Rydberg blockade on a heptagonal prism, at detuning Δ = 1

Among 14 atoms, the blockaded pairs are the path 1–2–…–7, the path 8–9–…–14, 1–7, 1–8, 2–9, 3–10, 4–11, 5–12, 6–13, 7–14, 8–14. No such pair may be doubly excited. In units of half the Rabi frequency, H = −Σ σˣᵢ − Δk on the allowed configurations, where k counts excited atoms and Δ = 1. Bound the lowest energy E₀.

Bounds, including those on Hψ/ψ, ⟨k⟩ and the cliques' levels, are rounded outwards (lower ones down, upper ones up). Widths come from the printed bounds.

Keeping the blockade only inside the cliques {1,7}, {2,3}, {4,5}, {6,13}, {8,14}, {9,10}, {11,12} enlarges the space, which can only lower the energy. Each clique is then a superatom whose drive grows as √size, with lowest level −(1 + √(1 + 4×2))/2 = −2, so E₀ ≥ −7×2 = −14.

Off-diagonal elements are ≤ 0, so E₀ ≥ min Hψ/ψ for any ψ > 0 (Barta). The N(k) configurations with k excitations leave at most F(k) atoms free to be excited. Take ψ = 0.9ᵏ. Then Hψ/ψ (last column) is lowest for an excited set that leaves the most free:
k | N | such a set | its free atoms | F | −k/0.9 − k − 0.9F ≥
0 | 1 | {} | {1…14} | 14 | −12.6
1 | 14 | {1} | {3,4,5,6,9…14} | 10 | −11.12
2 | 70 | {1,9} | {3,4,5,6,11,12,13,14} | 8 | −11.43
3 | 154 | {1,3,9} | {5,6,11,12,13,14} | 6 | −11.74
4 | 154 | {1,3,9,11} | {5,6,13,14} | 4 | −12.05
5 | 70 | {1,3,5,9,11} | {13,14} | 2 | −12.36
6 | 14 | {1,3,5,9,11,13} | {} | 0 | −12.67
So this ψ gives E₀ ≥ −12.67. From above, ψ = 1.1ᵏ weights the rows by N×1.21ᵏ ≈ 1, 16.9, 102, 273, 330, 182, 43.9. The unrounded weights give ⟨k⟩ ≥ 3.7226, so E₀ ≤ −(1 + 2/1.1)⟨k⟩ ≤ −10.49.

Now let ψ be any function of k. Barta gives E₀ ≥ −12.01 if every ratio r(k) = ψ(k+1)/ψ(k) has F(k)r(k) ≤ 12.01 − k − k/r(k−1). Rounding each down:
  r(0) = 12.01/14 → 0.857
  r(1) = (12.01 − 1 − 1/0.857)/10 → 0.984
  r(2) = (12.01 − 2 − 2/0.984)/8 → 0.997
  r(3) = (12.01 − 3 − 3/0.997)/6 → 1
  r(4) = (12.01 − 4 − 4/1)/4 → 1.002
  r(5) = (12.01 − 5 − 5/1.002)/2 → 1.009
and finally 12.01 − 6 − 6/1.009 ≈ 0.064 ≥ 0. This is a tridiagonal eigenproblem with squared off-diagonals (k+1)F(k) = 14, 20, 24, 24, 20, 12. Rayleigh's upper bound replaces F(k) by its mean (k+1)N(k+1)/N(k), giving 14, 2²×70/14 ≈ 20.0, 3²×154/70 ≈ 19.8, 4²×154/154 ≈ 16.0, 5²×70/154 ≈ 11.4, 6²×14/70 ≈ 7.20.

Barta's and Rayleigh's bounds, each optimized separately, with parameters counted after symmetry and widths relative to the 4.8021 that driving provably gains below −6:
  ψ(k), from the two tridiagonal eigenvalues (6 parameters): [−12.0029, −10.5568], 30%
  × a factor per free atom (7 parameters): [−11.1530, −10.7756], 7.9%
  × second-neighbour pair factors (9 parameters): [−11.0499, −10.7835], 5.5%
  eigenvector (all 477 configurations): [−10.8022, −10.8021]

Elsewhere ψ(k) gives [−2.95, −2.91] at Δ = −4, [−8.51, −7.57] at Δ = 0, [−16.40, −14.93] at Δ = 2 and [−120.60, −120.35] at Δ = 20. For large Δ the ends approach −6Δ − 12/Δ and −6Δ − 7.20/Δ.